Excited levels of a Cornell potential with a softened coupling for bottomonium, bounded by tangent power laws

In the continuum in three dimensions, H = −0.2∇² + V(r), in GeV and GeV⁻¹, for two quarks of mass 5, with V(r) = −0.6(1 − e^(−r))/r + 0.16r. A level (n,ℓ) has n radial nodes and angular momentum ℓ. Bound (0,5), (1,4), (2,2), (3,1), (1,5), (3,4), (6,0), (2,8) and (8,1), with errors relative to each level's kinetic energy.

Bounds are rounded outwards (lower ones down, upper ones up). Errors and gaps come from the printed numbers.

Here V′ = 0.16 + 0.6(1 − e^(−r))/r² − 0.6e^(−r)/r is positive, and V″ = 0.6(2 + 2r + r²)e^(−r)/r³ − 1.2/r³. If V is a convex function of h(r), each tangent c + a h lies below V and bounds every level from below, by min–max. Concavity gives upper bounds. Any contact radius t is valid. The tables round the best t, and give the tangent's a and c, the level in the potential a h, and the bound that results. Errors are measured from the middle of the node count's intervals, in the last table.

For h = −1/r, rV″ + 2V′ = 0.32 + 0.6e^(−r) is positive, so V is convex in h. Then a = 0.04(15 + 4t²) − 0.6(1 + t)e^(−t) and c = 0.32t − 0.6e^(−t). The Coulomb levels give E ≥ c − 1.25a²/N², with N = n + ℓ + 1. This is best where t³V′ = 0.04t(15 + 4t²) − 0.6t(1 + t)e^(−t) equals 0.4N².
level | N | t | a | c | level of a h | lower | error
(0,5) | 6 | 4.2 | 3.376 | 1.3350 | −0.3957 | 0.939 | 11%
(1,4) | 6 | 4.2 | 3.376 | 1.3350 | −0.3957 | 0.939 | 30%
(2,2) | 5 | 3.7 | 2.7207 | 1.1692 | −0.3701 | 0.799 | 54%
(3,1) | 5 | 3.7 | 2.7207 | 1.1692 | −0.3701 | 0.799 | 71%
(1,5) | 7 | 4.7 | 4.103 | 1.4985 | −0.4295 | 1.069 | 26%
(3,4) | 8 | 5.2 | 4.906 | 1.6607 | −0.4701 | 1.190 | 49%
(6,0) | 7 | 4.7 | 4.103 | 1.4985 | −0.4295 | 1.069 | 89%
(2,8) | 11 | 6.5 | 7.3532 | 2.0791 | −0.5586 | 1.520 | 28%
(8,1) | 10 | 6.1 | 6.544 | 1.9507 | −0.5353 | 1.415 | 84%

For h = r², rV″ − V′ = −1.8/r² − 0.16 + (1.8/r² + 1.8/r + 0.6)e^(−r) is negative, so V is concave in h. Then a = 0.02(15 + 4t²)/t³ − 0.3(1 + t)e^(−t)/t³ and c = −0.9/t + 0.08t + (0.9/t + 0.3)e^(−t). The oscillator gives E ≤ c + M√(0.2a), with M = 4n + 2ℓ + 3. This is best where t³V′ = 0.04t(15 + 4t²) − 0.6t(1 + t)e^(−t) equals 0.1M².
level | M | t | a | c | level of a h | upper | error
(0,5) | 13 | 4.5 | 0.02087 | 0.1656 | 0.8399 | 1.006 | 5.5%
(1,4) | 15 | 5 | 0.01830 | 0.2232 | 0.9075 | 1.131 | 14%
(2,2) | 15 | 5 | 0.01830 | 0.2232 | 0.9075 | 1.131 | 22%
(3,1) | 17 | 5.4 | 0.016665 | 0.2674 | 0.9814 | 1.249 | 26%
(1,5) | 17 | 5.4 | 0.016665 | 0.2674 | 0.9814 | 1.249 | 12%
(3,4) | 23 | 6.7 | 0.012928 | 0.4022 | 1.1695 | 1.572 | 19%
(6,0) | 27 | 7.5 | 0.01137443 | 0.48023 | 1.28779 | 1.769 | 26%
(2,8) | 27 | 7.5 | 0.01137443 | 0.48023 | 1.28779 | 1.769 | 11%
(8,1) | 37 | 9.4 | 0.0088715 | 0.6563 | 1.5585 | 2.215 | 24%

For h = √r, rV″ + V′/2 = −0.9/r² + 0.08 + (0.9/r² + 0.9/r + 0.6)e^(−r) is positive, so V is convex in h. Then a = 0.08(15 + 4t²)/t^(3/2) − 1.2(1 + t)e^(−t)/t^(3/2) and c = −1.8/t − 0.16t + (1.8/t + 1.2)e^(−t). By scaling, E ≥ c + 0.2ε(5a)^(4/5), where ε is a node-count bound for −∇² + √r.
level | ε | t | a | c | level of a h | lower | error
(0,5) | 3.4424 | 4.4 | 0.792635 | −1.09334 | 2.07170 | 0.9783 | 1.1%
(1,4) | 3.5727 | 4.7 | 0.80541 | −1.1206 | 2.1778 | 1.057 | 3.0%
(2,2) | 3.5024 | 4.5 | 0.79685 | −1.1022 | 2.1168 | 1.014 | 4.7%
(3,1) | 3.6473 | 4.9 | 0.81412 | −1.1397 | 2.2425 | 1.102 | 6.0%
(1,5) | 3.7704 | 5.2 | 0.82745 | −1.1696 | 2.3485 | 1.178 | 3.1%
(3,4) | 4.1726 | 6.2 | 0.87339 | −1.2793 | 2.7138 | 1.434 | 5.7%
(6,0) | 4.3646 | 6.7 | 0.89684 | −1.3388 | 2.8995 | 1.560 | 8.4%
(2,8) | 4.5307 | 7.1 | 0.9156723 | −1.38832 | 3.06030 | 1.671 | 4.2%
(8,1) | 4.9579 | 8.4 | 0.976634 | −1.5580 | 3.5261 | 1.968 | 9.4%

For h = r, V″ = 0.6(2 + 2r + r²)e^(−r)/r³ − 1.2/r³ is negative, so V is concave in h. Then a = 0.6/t² + 0.16 + (−0.6/t² − 0.6/t)e^(−t) and c = 0.6(2 + t)e^(−t)/t − 1.2/t. By scaling, E ≤ c + 0.2ε(5a)^(2/3), where ε is a node-count bound for −∇² + r.
level | ε | t | a | c | level of a h | upper | error
(0,5) | 6.4931 | 4.4 | 0.188937 | −0.26201 | 1.25028 | 0.9883 | 1.3%
(1,4) | 6.9993 | 4.8 | 0.18480 | −0.2430 | 1.3280 | 1.085 | 3.3%
(2,2) | 6.8689 | 4.7 | 0.18575 | −0.2475 | 1.3077 | 1.061 | 6.1%
(3,1) | 7.4057 | 5.1 | 0.18221 | −0.2302 | 1.3920 | 1.162 | 7.0%
(1,5) | 7.637 | 5.3 | 0.18069 | −0.2223 | 1.4274 | 1.206 | 2.8%
(3,4) | 9.1684 | 6.4 | 0.17447 | −0.1862 | 1.6741 | 1.488 | 3.9%
(6,0) | 10.041 | 7 | 0.17216 | −0.1707 | 1.8172 | 1.647 | 5.9%
(2,8) | 10.383 | 7.3 | 0.17120 | −0.1639 | 1.8721 | 1.709 | 1.9%
(8,1) | 12.4 | 8.8 | 0.167736 | −0.1363 | 2.2055 | 2.070 | 4.4%

A validated node count gives the true levels. They are shown with the gap between the best bounds above, the uncertified kinetic energy and mean radius, and the local power 1 + rV″/V′ there:
level | E between | envelope gap | ⟨T⟩ | ⟨r⟩ | power
(0,5) | 0.98303 and 0.98304 | 2.4% | 0.417 | 4.41 | 0.73
(1,4) | 1.0704 and 1.0705 | 6.3% | 0.444 | 4.78 | 0.76
(2,2) | 1.0343 and 1.0344 | 11% | 0.437 | 4.69 | 0.75
(3,1) | 1.1297 and 1.1298 | 13% | 0.464 | 5.09 | 0.78
(1,5) | 1.1928 and 1.1929 | 5.9% | 0.478 | 5.26 | 0.79
(3,4) | 1.4662 and 1.4663 | 9.6% | 0.561 | 6.38 | 0.84
(6,0) | 1.6113 and 1.6114 | 14% | 0.608 | 7.02 | 0.86
(2,8) | 1.6973 and 1.6974 | 6.1% | 0.627 | 7.27 | 0.87
(8,1) | 2.0373 and 2.0374 | 14% | 0.739 | 8.74 | 0.91

Of the eight steps between these levels in order of energy, the envelopes prove (0,5) < (2,2), (1,4) < (3,1), (3,1) < (1,5), (1,5) < (3,4), (3,4) < (6,0), (6,0) < (2,8) and (2,8) < (8,1). Convexity in −1/r itself (Baumgartner–Grosse–Martin) puts (1,4) above (0,5) and (3,1) above (2,2), in fact by 0.087 and 0.095. Concavity in r² puts (2,2) below (1,4), in fact by 0.036.